Bottom of the lowest band, from local energies, in a tetragonal lattice with space group P42₁2

A particle in the infinite continuum has H = −∇² + V, where

V = −0.2 C₁ + 0.1 C₂ − 0.05 C₃
C₁ = cos z
C₂ = cos x sin z − cos y sin z
C₃ = sin 2x sin y + sin x sin 2y

The coordinates are the phases bᵢ·r of the cell's reciprocal basis, so ∇² = ∂x² + ∂y² + 0.75∂z², with energies in units of ħ²b₁²/2m. Reciprocal vectors G = (h, j, l) have integer entries, and |G|² = h² + j² + 0.75l². Bound the least energy E₀, which is measured from V's mean.

Bounds are rounded outwards (lower ones down, upper ones up). Percentages come from the printed numbers.

Term by term V ≥ −(0.2×1 + 0.1×2 + 0.05×2) = −0.5, and subdividing the cell proves V ≥ v = −0.283. To improve on E₀ ≥ −0.283, write H = (∇ + ∇S)†·(∇ + ∇S) + ε, with S real and periodic. Here ε = V + ∇²S − |∇S|² is the local energy of exp(−S). The first term is nonnegative and annihilates exp(−S), so min ε ≤ E₀ ≤ max ε (Barta).

Build S from C₁, C₂ and C₃. Each symmetrized wave C below has −∇²C = tC, so its coefficient in ∇Cᵢ·∇Cⱼ is that in CᵢCⱼ times (tᵢ + tⱼ − t)/2.

wave | t | size at most
C₁ | 0.75 | 1
C₂ | 1.75 | 2
C₃ | 5 | 2
C₄ = cos x cos y | 2 | 1
C₅ = cos 2z | 3 | 1
C₆ = cos 2x + cos 2y | 4 | 2
C₇ = cos x sin 2z − cos y sin 2z | 4 | 2
C₈ = cos x cos y cos 2z | 5 | 1
C₉ = sin 2x sin y cos z + sin x sin 2y cos z | 5.75 | 2
C₁₀ = cos 2x cos 2z + cos 2y cos 2z | 7 | 2
C₁₁ = cos 3x cos y + cos x cos 3y | 10 | 2
C₁₂ = sin 3x sin y sin z − sin x sin 3y sin z | 10.75 | 2
C₁₃ = cos 4x + cos 4y | 16 | 2
C₁₄ = cos 3x cos 3y | 18 | 1
C₁₅ = cos 4x cos 2y + cos 2x cos 4y | 20 | 2

C₁² = 1/2 + (1/2) C₅, so |∇C₁|² = 3/8 − (3/8) C₅
C₁C₂ = (1/2) C₇, so ∇C₁·∇C₂ = −(3/8) C₇
C₁C₃ = C₉, so ∇C₁·∇C₃ = 0
C₂² = 1/2 − C₄ − (1/2) C₅ + (1/4) C₆ + C₈ − (1/4) C₁₀, so |∇C₂|² = 7/8 − (3/4) C₄ − (1/8) C₅ − (1/16) C₆ − (3/4) C₈ + (7/16) C₁₀
C₂C₃ = (1/2) C₁₂, so ∇C₂·∇C₃ = −C₁₂
C₃² = 1/2 + (1/2) C₄ − (1/4) C₆ − (1/2) C₁₁ − (1/4) C₁₃ + (1/2) C₁₄ + (1/4) C₁₅, so |∇C₃|² = 5/2 + 2 C₄ − (3/4) C₆ + (3/4) C₁₃ − 2 C₁₄ − (5/4) C₁₅

For S = s₁C₁ + s₂C₂ + s₃C₃, ε has mean −0.375 s₁² − 0.875 s₂² − 2.5 s₃², and its terms include C₁ times −0.2 − 0.75 s₁, C₂ times 0.1 − 1.75 s₂ and C₃ times −0.05 − 5 s₃.

The coefficients −4/15, 2/35 and −0.01 would make ∇²S cancel V. Tuned for a term-by-term estimate, S = −0.26 C₁ + 0.057 C₂ − 0.01 C₃ gives
ε = −0.028442875 − 0.005 C₁ + 0.00025 C₂ + 0.00223675 C₄ + 0.025756125 C₅ + 0.0002780625 C₆ − 0.011115 C₇ + 0.00243675 C₈ − 0.0014214375 C₁₀ − 0.00114 C₁₂ − 0.000075 C₁₃ + 0.0002 C₁₄ + 0.000125 C₁₅.
The waves add up to at most 0.06444 in size, so E₀ ≥ −0.0929.

Tuned for the true minimum, S = −0.23 C₁ + 0.054 C₂ − 0.01 C₃ gives
ε = −0.022639 − 0.0275 C₁ + 0.0055 C₂ + 0.001987 C₄ + 0.020202 C₅ + 0.00025725 C₆ − 0.009315 C₇ + 0.002187 C₈ − 0.00127575 C₁₀ − 0.00108 C₁₂ − 0.000075 C₁₃ + 0.0002 C₁₄ + 0.000125 C₁₅.
At (0, π, 3π/2), ε ≈ −0.0507, and subdivision proves −0.0546 ≤ ε ≤ 0.030 everywhere.

Since min ε is concave in S, it can be maximized numerically, and then proved by subdivision. The listed waves join S in order of their terms' sizes in the last ε above. The shortfall is measured from the upper end of −0.02888114 ≤ E₀ ≤ −0.02888113, which Ritz's method and a Schur complement give in 475 fully symmetric functions (the ground state is positive, so it has that symmetry).

waves in S | rounded coefficients of C₁, C₂, C₃ | E₀ ≥ | relative shortfall | time
C₁, C₂ and C₃ | −0.23, 0.053, −0.010 | −0.0529 | 83% | 63 ms
+ C₅, C₇ | −0.26, 0.057, −0.010 | −0.0363 | 26% | 0.2 s
+ C₈, C₁₀, C₁₂ | −0.26, 0.056, −0.010 | −0.0339 | 17% | 0.4 s
+ C₄, C₆, C₉, C₁₁, C₁₃, C₁₄, C₁₅ | −0.26, 0.057, −0.010 | −0.0320 | 11% | 0.6 s
+ 15 more from the previous row's ε | −0.26, 0.057, −0.010 | −0.02901 | 0.45% | 1.0 s

Second-order perturbation theory gives −0.2²×(1/2)/0.75 − 0.1²×(1/2)/1.75 − 0.05²×(1/2)/5 ≈ −0.02977, which is provably too low, by about 3.1% of |E₀|.

Scale V by λ, and compare the first row's bound and relative shortfall with those of the Schur complement on the 11 functions of least t, which lowers λV among the rest to a floor proved afresh for each λ. Barta's bounds use the unrounded coefficients.

λ | E₀ at most | floor of λV | rounded coefficients in S | Barta | Schur
1 | −0.02888113 | −0.283 | −0.23, 0.053, −0.010 | −0.0529 (83%) | −0.02888162 (0.0017%)
4 | −0.35088 | −1.14 | −0.58, 0.17, −0.038 | −0.470 (34%) | −0.35114 (0.074%)
16 | −2.464 | −4.53 | −1.2, 0.45, −0.13 | −2.88 (17%) | −2.517 (2.2%)

The Schur bound is the higher at each of these depths.